Two protons and two neutrons in the 0p3/2 shell with a Gaussian force: bounds on the lowest I = 2, T = 0 level

Two protons and two neutrons occupy one j = 3/2 orbit, a finite basis of 8 states, as in the simplest model of ⁸Be on a ⁴He core. In MeV,
H = −2 n₀ − 1.32 n₁ − 0.63 n₂ − 1.32 n₃,
where n_J counts the pairs of angular momentum J = 0, …, 3 (isospin 1 for even J, 0 for odd). The pair energies come, scaled and rounded, from an attraction ∝ exp(−r²/μ²) that is the same in all partial waves, with μ = 0.5 in units of the oscillator length. Bound E, the lowest of the two levels with total spin I = 2 and isospin T = 0.

After allowing for any numerical error, bounds are rounded outwards (lower ones down, upper ones up). The percentage comes from the printed numbers.

⟨H⟩ depends only on the mean n_J ≥ 0, so minimizing it under any conditions that every state obeys bounds E from below. There are 4·3/2 = 6 pairs, so E ≥ 6·(−2) = −12. Written as a sum over pairs, T² fixes Y = n₀ + n₂ at T(T + 1)/2 + 3·4·2/8 = 3. Likewise I² fixes X = 2 n₁ + 6 n₂ + 12 n₃ at I(I + 1) + 4·2·j(j + 1) = 6 + 30 = 36. These sum rules give −9.960, at n₀ = 3 and n₃ = 3.

The square of the rank-k multipole operator (k = 2, …, 3) can't be negative. Recoupled into pairs, it is G_k = 4 + 2 Σ R_k(J) n_J ≥ 0, with R_k(J) = −4(−1)^J{3/2 3/2 J; 3/2 3/2 k} (a 6j symbol). The isovector one (k ≥ 1) is G′_k = 12 + 2 (Σ_(J even) − 3 Σ_(J odd)) R_k(J) n_J ≥ 0. The SO(5) quasi-spin Casimir gives n₀ = [(4 − v)(10 − v)/4 + t(t + 1)]/4 at seniority v and reduced isospin t. State counting allows (v, t) = (2, 1) and (4, 0), with n₀ = 3/2 and 0, so n₀ ≤ 3/2.

Of these 6 inequalities the minimum violates three. Each step imposes the violated one that raises the bound most.
1. Imposing n₀ ≤ 3/2 gives E ≥ −7.9050, at n₀ = 3/2, n₁ = 9/10, n₂ = 3/2 and n₃ = 21/10. In its place, G₃ (which was −1.8) would give −8.864 and G′₁ (which was −4.8) would give −8.933.
Now all 6 hold. The linear program's multipliers give a certificate, in which no term after the first is negative in this sector. Using Σ n_J = 6,
H = −7.905 + 1.37 (3/2 − n₀) + 0.69 (Y − 3) ≥ −7.905.
Leaving out one group at a time, the linear program falls to −8.864 without seniority, and can spare the G′_k, the even-rank G_k or the odd-rank G_k.

Trial states in this sector bound E from above. The best I = 2, T = 0 vector in 5 determinants (5 ms), with n_J ≈ 1.50, 0.90, 1.50, 2.10, gives E ≤ −7.9049. Before rounding, the best vector is within 10⁻⁶ MeV of the linear program (<1 ms), so −7.9050 ≤ E ≤ −7.9049 MeV. The sum rules alone fell short by 150% of the 1.3699 MeV of binding below −6.5350, the mean energy of all T = 0 states.

Nearby spins have these numbers of levels, lower bound and upper bound.
I | levels | linear program | E ≤
0 | 1 | −9.28 | −9.27
2 | 2 | −7.91 | −7.90
4 | 1 | −5.85 | −5.84
The lowest T = 0 level lies at or below −9.27. Run on all 3 possible spins, the linear program proves that it has I = 0, the least bound among the rest being −7.91 at I = 2.